A ladder of bounds on the lowest ¹Σ⁺, ³Σ⁺ and ³Π levels of LiHe₂H⁶⁺ (line with spacings R, 2R/3 and R, R = 1.25 bohr)

Two electrons move in the continuum around fixed nuclei: Li, H, He(1) and He(2) lie on a line in that order, with spacings R, 2R/3 and R, where R = 1.25. In atomic units Ĥ = h₁ + h₂ + 1/r₁₂, with h = −∇²/2 − 3/r_Li − 1/r_H − 2/r_He(1) − 2/r_He(2). Energies omit the nuclear repulsion, 2/0.8333 + 3/1.25 + 4/1.25 + 2/2.0833 + 6/2.0833 + 6/3.3333 ≈ 13.640. The point group is C∞v, of whose rotations about the z axis only multiples of 45° are used to sort the states. In each of the sectors ¹Σ⁺ (totally symmetric), ³Σ⁺ and ³Π (transforming like x), the levels are E₀ ≤ E₁ ≤ …, with each multiplet counted once. Enclose E₀.

Bounds are rounded outwards (lower ones and ρ down, upper ones up). Percentage gaps come from the printed numbers.

The simplest bound unites the centres. With the hydrogen-like g_A = −∇²/2 − 8/r_A, h = (3/8)g_Li + (1/8)g_H + (1/4)g_He(1) + (1/4)g_He(2), so dropping the repulsion and filling each g's shells gives at least −64 for singlets (1s²) and −40 for triplets (1s 2s). The states of h below −1.56 are counted by the eigenvalues above 1 of its Birman–Schwinger kernel. Expanding that in 2024 Sturmians, with a bound on the rest, shows that eigenvalue number 27 is at most 0.988, so there are only 26: 10×σ + 5×π + 2×δ + φ. Gaussian orbitals |i⟩ approximate those, and 4×σ + 2×π more allow for correlation. Bounds on their residuals prove h ≥ Σ eᵢ|i⟩⟨i| − 1.56(1 − P), where P projects on all 34. These are the main ones used below, with their radius about the centre of charge, their mean inverse distance from each kind of centre (which shows where they sit) and their e:

orbital | √⟨r²⟩ | ⟨1/r_Li⟩ | ⟨1/r_H⟩ | ⟨1/r_He(1)⟩ | ⟨1/r_He(2)⟩ | e
1σ | 1.50 | 2.79 | 0.93 | 0.57 | 0.33 | −6.950
2σ | 1.04 | 0.67 | 1.19 | 1.99 | 0.86 | −6.218
3σ | 1.66 | 0.52 | 0.92 | 0.91 | 1.70 | −4.821
4σ | 1.51 | 0.84 | 1.08 | 1.17 | 0.88 | −3.701
1π | 1.5 | 0.62 | 0.82 | 0.78 | 0.50 | −3.607
2π | 1.9 | 0.67 | 0.61 | 0.63 | 0.54 | −2.993
3π | 2.4 | 0.49 | 0.55 | 0.55 | 0.56 | −2.261

¹Σ⁺ has 14·15/2 (σ⊗σ) + 7·8/2 (π⊗π) + 2·3/2 (δ⊗δ) + 1·2/2 (φ⊗φ) = 137 configurations. ³Σ⁺ has 14·13/2 (σ⊗σ) + 7·6/2 (π⊗π) + 2·1/2 (δ⊗δ) = 113 configurations. ³Π has 14·7 (σ⊗π) + 7·2 (π⊗δ) + 2·1 (δ⊗φ) = 114 configurations. Without repulsion a configuration has its bare energy, the sum of its e. A state with an electron outside P is only known to lie above −6.950 − 1.56 = −8.510, a ceiling on every bound from these orbitals. Bazley's projection restores part of the repulsion: by Cauchy–Schwarz, 1/r₁₂ is at least the operator that is (Q r₁₂ Q)⁻¹ on a set Q of configurations and 0 elsewhere, so that replacement lowers every level.

Alone in Q, a configuration is lifted by 1/⟨r₁₂⟩, which is less than its true ⟨1/r₁₂⟩, while the others stay at their bare energies. The lowest few are:

sector | configuration | bare | ⟨r₁₂⟩ | bare + 1/⟨r₁₂⟩ | ⟨1/r₁₂⟩
¹Σ⁺ | (1σ)² | −6.950 − 6.950 = −13.900 | 0.8494 | −12.72 | 1.70
¹Σ⁺ | 1σ 2σ | −6.950 − 6.218 = −13.168 | 1.891 | −12.64 | 0.753
¹Σ⁺ | (2σ)² | −6.218 − 6.218 = −12.436 | 1.153 | −11.57 | 1.24
¹Σ⁺ | 1σ 3σ | −6.950 − 4.821 = −11.771 | 2.603 | −11.39 | 0.559
³Σ⁺ | 1σ 2σ | −6.950 − 6.218 = −13.168 | 2.127 | −12.70 | 0.520
³Σ⁺ | 1σ 3σ | −6.950 − 4.821 = −11.771 | 2.654 | −11.39 | 0.462
³Σ⁺ | 2σ 3σ | −6.218 − 4.821 = −11.039 | 1.740 | −10.46 | 0.682
³Σ⁺ | 1σ 4σ | −6.950 − 3.701 = −10.651 | 1.985 | −10.15 | 0.665
³Π | 1σ 1π | −6.950 − 3.607 = −10.557 | 1.966 | −10.05 | 0.600
³Π | 1σ 2π | −6.950 − 2.993 = −9.943 | 2.155 | −9.48 | 0.603
³Π | 2σ 1π | −6.218 − 3.607 = −9.825 | 1.783 | −9.26 | 0.660
³Π | 1σ 3π | −6.950 − 2.261 = −9.211 | 2.753 | −8.85 | 0.472

With Q made of all configurations of the lowest orbitals (45 s in all), each sector's first two levels are bounded as follows:

orbitals | size of Q in ¹Σ⁺ | E₀ ≥ | E₁ ≥ | size of Q in ³Σ⁺ | E₀ ≥ | E₁ ≥ | size of Q in ³Π | E₀ ≥ | E₁ ≥
1 | 1 | −13.168 | −12.723 | 0 | −13.168 | −11.771 | 0 | −10.557 | −9.943
2 | 3 | −12.836 | −12.387 | 1 | −12.698 | −11.771 | 0 | −10.557 | −9.943
3 | 6 | −12.831 | −12.359 | 3 | −12.682 | −11.373 | 0 | −10.557 | −9.943
4 | 10 | −12.828 | −12.338 | 6 | −12.675 | −11.348 | 0 | −10.557 | −9.943
8 | 13 | −12.824 | −12.335 | 7 | −12.674 | −11.348 | 8 | −10.039 | −9.430
12 | 25 | −12.812 | −12.312 | 16 | −12.671 | −11.344 | 14 | −10.035 | −9.425
18 | 47 | −12.811 | −12.308 | 34 | −12.670 | −11.342 | 36 | −10.027 | −9.409
26 | 74 | −12.808 | −12.302 | 56 | −12.669 | −11.340 | 62 | −10.025 | −9.400
31 | 98 | −12.797 | −12.261 | 77 | −12.667 | −11.339 | 93 | −10.019 | −9.386
34 | 137 | −12.786 | −12.220 | 113 | −12.665 | −11.336 | 114 | −10.017 | −9.384

For a normalized ψ of K symmetrized correlated Gaussians, λ = ⟨Ĥ⟩ is an upper bound and r = (Ĥ − λ)ψ is the residual. If λ < ρ ≤ E₁, then (Ĥ − E₀)(Ĥ − ρ) ≥ 0, which gives Temple's E₀ ≥ λ − ‖r‖²/(ρ − λ). Even with half its kinetic energy, h is certified to stay above −14. So with T the electrons' kinetic energy and any s > 0, Ĥ + c ≥ (T + s)/2 for c = 28 + s/2. Dividing the product by Ĥ + c discounts the residual's short wavelengths, and gives the weighted bound E₀ ≥ λ − μ(ρ + c)/(ρ − λ) for a certified μ ≥ 2⟨r|(T + s)⁻¹|r⟩. Both norms are rounded up far enough to cover the rounding of λ.

¹Σ⁺ has ρ = −12.22, s = 5 and c = 30.5:

K | λ | ‖r‖² | μ | Temple's bound | weighted bound | seconds
4 | −12.462 | 22.0 | 0.299 | −103.4 | −35.048 | 0.2
8 | −12.625 | 19.0 | 0.207 | −59.6 | −21.969 | 0.4
16 | −12.721 | 15.8 | 0.0747 | −44.3 | −15.447 | 0.9
32 | −12.749 | 8.53 | 0.0171 | −28.9 | −13.340 | 2.3
64 | −12.7556 | 3.92 | 0.00288 | −20.08 | −12.8539 | 6.2
128 | −12.7566 | 1.61 | 0.000304 | −15.76 | −12.7670 | 17
256 | −12.756786 | 0.637 | 2.62×10⁻⁵ | −13.95 | −12.757679 | 50

In the last row ρ − λ = 0.536786, so the weighted bound subtracts 2.62×10⁻⁵·18.28/0.536786 ≤ 0.000893.

³Σ⁺ has ρ = −11.336, s = 5 and c = 30.5:

K | λ | ‖r‖² | μ | Temple's bound | weighted bound | seconds
4 | −12.426 | 22.0 | 0.262 | −32.7 | −17.033 | 0.2
8 | −12.569 | 19.6 | 0.143 | −28.5 | −14.792 | 0.5
16 | −12.633 | 11.4 | 0.0426 | −21.43 | −13.263 | 1.1
32 | −12.649 | 6.12 | 0.00852 | −17.32 | −12.774 | 2.2
64 | −12.6525 | 2.84 | 0.00133 | −14.81 | −12.6719 | 4.8
128 | −12.65301 | 0.997 | 0.000136 | −13.411 | −12.65499 | 14
256 | −12.653062 | 0.423 | 1.15×10⁻⁵ | −12.975 | −12.653230 | 57

In the last row ρ − λ = 1.317062, so the weighted bound subtracts 1.15×10⁻⁵·19.164/1.317062 ≤ 0.000168.

³Π has ρ = −9.384, s = 10 and c = 33 (its Gaussians also reach ³Φ, which Bazley's bound puts above −8.510):

K | λ | ‖r‖² | μ | Temple's bound | weighted bound | seconds
4 | −9.866 | 16.6 | 0.113 | −44.4 | −15.403 | 0.3
8 | −9.948 | 13.6 | 0.0728 | −34.1 | −12.997 | 0.7
16 | −9.986 | 6.62 | 0.0230 | −21.0 | −10.889 | 1.6
32 | −9.999 | 4.29 | 0.00589 | −16.98 | −10.226 | 3.8
64 | −10.0018 | 2.04 | 0.00120 | −13.31 | −10.0477 | 9.5
128 | −10.00235 | 0.939 | 0.000233 | −11.53 | −10.01125 | 25
256 | −10.00243 | 0.836 | 5.78×10⁻⁵ | −11.36 | −10.00464 | 90

In the last row ρ − λ = 0.61843, so the weighted bound subtracts 5.78×10⁻⁵·23.616/0.61843 ≤ 0.00221.

Here are the lower bounds together. In brackets is each one's gap to the best upper bound, relative to the ionization energy (the ion's ground energy, from a separate trial function, less this level's upper bound: −6.943 + 12.756 = 5.813 for ¹Σ⁺, −6.943 + 12.653 = 5.710 for ³Σ⁺, −6.943 + 10.002 = 3.059 for ³Π).

method | ¹Σ⁺ | ³Σ⁺ | ³Π
united centres | −64 (882%) | −40 (479%) | −40 (981%)
bare | −13.900 (20%) | −13.168 (9.0%) | −10.557 (18%)
Bazley, one configuration | −13.168 (7.1%) | −12.698 (0.79%) | −10.049 (1.5%)
Bazley, 34 orbitals | −12.786 (0.50%) | −12.665 (0.21%) | −10.017 (0.48%)
Temple | −13.95 (21%) | −12.975 (5.6%) | −11.36 (44%)
weighted | −12.757679 (0.015%) | −12.653230 (0.0029%) | −10.00464 (0.072%)
E₀ ∈ | [−12.757679, −12.756786] | [−12.653230, −12.653062] | [−10.00464, −10.00243]

³Σ⁺ − ¹Σ⁺ is in [0.103556, 0.104617], and the first row whose bound on ³Σ⁺ proves that order is "Bazley, one configuration". ³Π − ¹Σ⁺ is in [2.752146, 2.755249], and the first row whose bound on ³Π proves that order is "bare". Adding 13.64 for the centres puts ¹Σ⁺ above 0.882, at least 8.104 above separated ground-state Li⁺ + He²⁺ + He²⁺ + H⁺ (at most −(3 − 5/16)² ≤ −7.222, by a screened 1s² trial function). Adding 13.64 for the centres puts ³Σ⁺ above 0.986, at least 7.486 above separated ground-state Li²⁺ + He⁺ + He²⁺ + H⁺ (−9/2 − 2 = −6.5). The lowest triplet is ³Σ⁺, as the same methods give ³Π ≥ −10.00464, ³Δ ≥ −8.878 and at least −8.510 in every other sector. The last trial functions have these means, which are not bounds (Σ runs over the electrons, and equivalent centres are averaged):

state | kinetic energy | r₁₂ | 1/r₁₂ | Σ1/r_Li | Σ1/r_H | Σ1/r_He(1) | Σ1/r_He(2)
¹Σ⁺ | 6.384 | 1.97 | 0.640 | 3.564 | 2.128 | 2.352 | 1.128
³Σ⁺ | 6.796 | 2.23 | 0.492 | 3.448 | 2.014 | 2.533 | 1.258
³Π | 5.693 | 2.29 | 0.501 | 3.333 | 1.663 | 1.370 | 0.897